A metal ion with 10 nuclei, in a field

An electron spin 1/2 has H = 100 Sᶻ + Σ A S·I (model values, MHz) with 1 × ⁵⁹Co (I = 7/2, A = 15), 1 × ³¹P (I = 1/2, A = 10), 2 × ³¹P (I = 1/2, A = 4) and 6 × ¹⁴N (I = 1, A = 2). Bound the lowest energy E at M = Sᶻ + Σ Iᶻ = −9/2, 1/2 and 7/2.

Bounds are rounded outwards (lower ones down, upper ones up), and the pieces' minima and the coefficients in Hψ/ψ are rounded down. Gains and percentages come from the printed bounds.

A star of bonds has no sign problem, so by Perron–Frobenius each group's total spin K is maximal in the lowest state, K = (7/2, 1/2, 1, 6). Give each a piece A S·K + βSᶻ − μm, with m = Sᶻ + Kᶻ. These sum to H − μM if Σβ = 100 + 3μ, and then E ≥ μM + the sum of their minima. Their lower Breit–Rabi levels are −A/4 − μm − ½√(A²(K+½)² + 2Aβm + β²), or AK/2 ± β/2 − μm in the stretched states m = ±(K+½). With μ = 0, β = (56, 25, 12, 7) gives E ≥ −58.009 − 15.963 − 8.550 − 10.144 = −92.666 at every M.

Barta's bound is E ≥ min Hψ/ψ for any ψ > 0, with the off-diagonal elements made negative. View a group as 2K qubits with n up, and take ψ = Π zⁿ. To the diagonal energy, flip-flops add −Σ|A|z(2K − n)/2 with the electron up, and −Σ|A|n/(2z) with it down.

M = −9/2. The basis state Sᶻ = −1/2, Kᶻ = (7/2, −1/2, −1, −6) gives E ≤ −(100 + 15×7/2 − 10×1/2 − 4×1 − 2×6)/2 = −65.75. With μ = −4 the minima are:
  A = 15, β = 55, at m = 2: −3.75 + 8 − ½√(60² + 3300 + 55²) ≥ −45.563
  A = 10, β = 17, at m = 0: −2.5 − ½√(10² + 17²) ≥ −12.362
  A = 4, β = 4, at m = −3/2 (stretched): 2 − 2 − 6 ≥ −6.000
  A = 2, β = 12, at m = −13/2 (stretched): 6 − 6 − 26 ≥ −26.000
So E ≥ −45.563 − 12.362 − 6.000 − 26.000 + 18 = −71.925. With z = (2, 0.8, 0.22, 0.098), Hψ/ψ is at least:
  electron up, Σn = 6: −97.806 + 22.5n₁ + 9n₂ + 2.44n₃ + 1.098n₄, least at (0, 0, 0, 6): −91.218
  electron down, Σn = 7: −13.25 − 11.25n₁ − 11.25n₂ − 11.091n₃ − 11.205n₄, least at (7, 0, 0, 0): −92
So E ≥ −92 by Barta. Diagonalizing 72 states certifies [−69.8300, −69.8299], with ⟨Kᶻ⟩ ≈ (2.86, 0.02, −0.96, −5.97).

M = 1/2. The basis state Sᶻ = −1/2, Kᶻ = (7/2, 1/2, 1, −4) gives E ≤ −(100 + 15×7/2 + 10×1/2 + 4×1 − 2×4)/2 = −76.75. With μ = −1.24 the minima are:
  A = 15, β = 37, at m = 3: −3.75 + 3.72 − ½√(60² + 3330 + 37²) ≥ −45.580
  A = 10, β = 21, at m = 0: −2.5 − ½√(10² + 21²) ≥ −14.130
  A = 4, β = 9.28, at m = 1/2: −1 + 0.62 − ½√(6² + 37.12 + 9.28²) ≥ −6.690
  A = 2, β = 29, at m = −7/2: −0.5 − 4.34 − ½√(13² − 406 + 29²) ≥ −17.129
So E ≥ −45.580 − 14.130 − 6.690 − 17.129 − 0.62 = −84.149. With z = (2.1, 2.1, 2.1, 2.9), Hψ/ψ is at least:
  electron up, Σn = 11: −150.7 + 23.25n₁ + 15.5n₂ + 6.2n₃ + 3.9n₄, least at (0, 0, 0, 11): −107.8
  electron down, Σn = 12: −13.25 − 11.072n₁ − 7.381n₂ − 2.953n₃ − 1.345n₄, least at (7, 1, 2, 2): −106.731
So E ≥ −107.8 by Barta. Diagonalizing 96 states certifies [−79.9278, −79.9277], with ⟨Kᶻ⟩ ≈ (3.44, 0.49, 0.96, −3.91).

M = 7/2. The basis state Sᶻ = −1/2, Kᶻ = (7/2, 1/2, 1, −1) gives E ≤ −(100 + 15×7/2 + 10×1/2 + 4×1 − 2×1)/2 = −79.75. With μ = −1 the minima are:
  A = 15, β = 37, at m = 3: −3.75 + 3 − ½√(60² + 3330 + 37²) ≥ −46.300
  A = 10, β = 21, at m = 0: −2.5 − ½√(10² + 21²) ≥ −14.130
  A = 4, β = 10, at m = 1/2: −1 + 0.5 − ½√(6² + 40 + 10²) ≥ −7.134
  A = 2, β = 29, at m = −3/2: −0.5 − 1.5 − ½√(13² − 174 + 29²) ≥ −16.457
So E ≥ −46.300 − 14.130 − 7.134 − 16.457 − 3.5 = −87.521. With z = (2.3, 2.7, 8.2, 17), Hψ/ψ is at least:
  electron up, Σn = 14: −357.8 + 24.75n₁ + 18.5n₂ + 18.4n₃ + 18n₄, least at (0, 0, 2, 12): −105
  electron down, Σn = 15: −13.25 − 10.761n₁ − 6.852n₂ − 2.244n₃ − 1.059n₄, least at (7, 1, 2, 5): −105.212
So E ≥ −105.212 by Barta. Diagonalizing 83 states certifies [−82.9613, −82.9612], with ⟨Kᶻ⟩ ≈ (3.43, 0.49, 0.96, −0.91).

Each bound's distance from the upper end of E's enclosure, relative to that end's gain below the basis state. The last two bounds optimize a log ψ that is quadratic in the n's:
M | gain | pieces | Barta | quadratic, lower | quadratic, upper
−9/2 | 4.0799 | 51% | 543% | −70.14 (7.6%) | −69.8244 (0.13%)
1/2 | 3.1777 | 133% | 877% | −81.33 (44%) | −79.9177 (0.31%)
7/2 | 3.2112 | 142% | 693% | −84.37 (44%) | −82.9516 (0.30%)